Temple's bound by hand for the lowest Pᵉ level of charges −2, −3, +6 with masses 4, 1, 16

Particles 1, 2 and 3 have charges −2, −3, +6 and masses 4, 1, 16, and move in continuous space. With ħ = 1,
H = p₁²/8 + p₂²/2 + p₃²/32 − 12/r₁ − 18/r₂ + 6/r₁₂,
where r₁ and r₂ are measured from particle 3 and p₃ = −p₁ − p₂.
The Pᵉ sector has L = 1 and even parity. It has no s orbitals, so its continuum starts at E∞ = −57.6, the 2p energy of the pair (1, 3), whose reduced mass is 3.2. Enclose its lowest level E₁ with a single exponential, relative to the binding energy B = E∞ − E₁.

Bounds are rounded outwards (lower ones down, upper ones up). Gaps and the final percentages come from the printed numbers.

Removing the recoil. Particle 3's kinetic energy and a share of particle 1's attraction form a hydrogenic problem, with no s wave in this sector, so p₃²/32 − 2.4/r₁ ≥ −16 × 2.4²/8. That leaves an atom with a fixed centre:
H ≥ H′ = p₁²/8 + p₂²/2 − 9.6/r₁ − 18/r₂ + 6/r₁₂ − 11.52

The next level. Removing the positive term 6/r₁₂ lowers the first levels to −98.1 (2p2p), −75.6 (2p3p), −72.5 (3p2p) and −67.725 (2p4p). On 2p2p, 2p3p and 3p2p, r₁₂ has the matrix D ≈ [0.3108, −0.09103, −0.02433; −0.09103, 0.7097, −0.004555; −0.02433, −0.004555, 0.4360], and by Cauchy–Schwarz 1/r₁₂ is at least the operator that is D⁻¹ on them and 0 elsewhere (Bazley's projection). Adding 6D⁻¹ to their energies gives [−77.945, 2.593, 1.152; 2.593, −66.812, 0.236; 1.152, 0.236, −58.672], with eigenvalues −78.577, −66.268 and −58.584. 2p4p and the higher states stay put, so, rounding down, E₂ ≥ −67.73. With no level in between, (H − E₁)(H + 67.73) ≥ 0, which is Temple's E₁ ≥ ⟨H⟩ − σ²/(−67.73 − ⟨H⟩) for a state with ⟨H⟩ < −67.73 and variance σ².

An uncorrelated function. Take φ = A exp(−19.2r₁ − 6r₂), with wⱼ = xⱼ + iyⱼ, A = w₁z₂ − z₁w₂ and θᵢ the angle at particle i:
Hφ/φ = −76.725 − 5.25/r₂ + 6/r₁₂ − 7.2 cos θ₃.
Here ⟨1/r₂⟩ = 3, ⟨1/r₁₂⟩ ≈ 2.7756 and ⟨cos θ₃⟩ = 0, so ⟨H⟩ ≈ −76.725 − 15.750 + 16.654 = −75.821, which rounds up to −75.82. Also ⟨1/r₁₂²⟩ ≈ 9.8760, ⟨1/r₂²⟩ = 12, ⟨1/(r₂r₁₂)⟩ = 24912/2401, ⟨cos² θ₃⟩ = 0.2 and ⟨cos θ₃/r₁₂⟩ ≈ 0.21343. The covariances of 1/r₂, 1/r₁₂ and cos θ₃ are
[3.000, 2.049, 0; 2.049, 2.172, 0.2134; 0, 0.2134, 0.2000].
Weighted by the coefficients in Hφ/φ, the diagonal gives 82.69 + 78.19 + 10.37 and the cross terms −147.52, so σ² ≈ 23.73. Subtracting 23.73/8.09 gives −78.76 ≤ E₁ ≤ −75.82.

A correlated function. Take φ = A exp(−19.2r₁ − 7r₂ + 0.55r₁₂):
Hφ/φ ≈ −83.820 − 3.125/r₂ + 4.625/r₁₂ + 2.64 cos θ₁ + 3.85 cos θ₂ − 8.4 cos θ₃.
Here ⟨1/r₂⟩ ≈ 3.248, ⟨1/r₁₂⟩ ≈ 2.929, ⟨cos θ₁⟩ ≈ 0.3337, ⟨cos θ₂⟩ ≈ 0.9154 and ⟨cos θ₃⟩ ≈ −0.02622, so ⟨H⟩ ≈ −83.820 − 10.150 + 13.547 + 0.881 + 3.524 + 0.220 = −75.798, which rounds up to −75.79. The covariances of 1/r₂, 1/r₁₂, cos θ₁, cos θ₂ and cos θ₃ are
[3.572, 2.263, 0.2357, −0.1494, 0.004281; 2.263, 2.348, −0.03994, −0.1096, 0.2357; 0.2357, −0.03994, 0.1784, −0.01141, −0.1637; −0.1494, −0.1096, −0.01141, 0.01714, −0.01557; 0.004281, 0.2357, −0.1637, −0.01557, 0.1987].
Weighted by the coefficients in Hφ/φ, the diagonal gives 34.9 + 50.2 + 1.2 + 0.3 + 14.0 and the cross terms −80.6, so σ² ≈ 20.0. Subtracting 20.0/8.06 gives −78.28 ≤ E₁ ≤ −75.79.

For scale, a separate calculation with 126 Hylleraas terms gives −76.02449 ≤ E₁ ≤ −76.02434, whose upper end gives B ≈ 18.4. These are several choices of exp(−αr₁ − βr₂ + γr₁₂), some tuned on a coarse grid:
choice | α, β, γ | E₁ ≤ | σ² | E₁ ≥ | gap/B
hydrogenic | 19.2, 8.4705…, 0 | −73.54 | 108.7 | −92.3 | 1.0
tuned for ⟨H⟩ at γ = 0 | 18.7, 6.5, 0 | −75.84 | 24.5 | −78.87 | 0.16
tuned for Temple at γ = 0 | 19.2, 6, 0 | −75.82 | 23.73 | −78.76 | 0.16
tuned for ⟨H⟩ | 18.7, 6.5, 0.2 | −75.87 | 21.42 | −78.51 | 0.14
tuned for Temple | 19.2, 7, 0.55 | −75.79 | 20.0 | −78.28 | 0.14
exact cusps | 19.2, 8.4705…, 2.4 | −74.74 | 85.8 | −87.0 | 0.67

One more term, ψ = (1 + t f) A exp(−19.2r₁ − 7r₂ + 0.55r₁₂), with t chosen for the lower bound:
f | t | E₁ ≤ | σ² | E₁ ≥ | gap/B
r₁₂² | −0.36 | −75.72 | 18.8 | −78.08 | 0.13
r₁r₂ cos θ₃ | 1.8 | −75.90 | 12.7 | −77.46 | 0.085
(r₁ − r₂)² | 0.38 | −75.829 | 18.75 | −78.15 | 0.13
r₂² | 1.1 | −75.72 | 17.86 | −77.96 | 0.12
The table leaves out f = r₁₂, r₁r₂, r₁, r₂ and (r₁₂ − r₂), each of which removes under 3% of the lower bound's error. For f = r₁r₂ cos θ₃, in Lehmann's form, E₁ ≥ −67.73 + ‖(H + 67.73)ψ‖²/⟨ψ|H + 67.73|ψ⟩ ≈ −67.73 − (85.10 − 6.392t + 1.749t²)/(8.069 + 0.1039t − 0.03293t²), which at t = 1.8 is at least −77.46.

Measured from −76.02434, that function's upper bound is 0.68% of B higher and its lower bound 7.8% lower, against 120% without repulsion. Bazley's small matrix itself gives E₁ ≥ −78.58, which is 14% lower.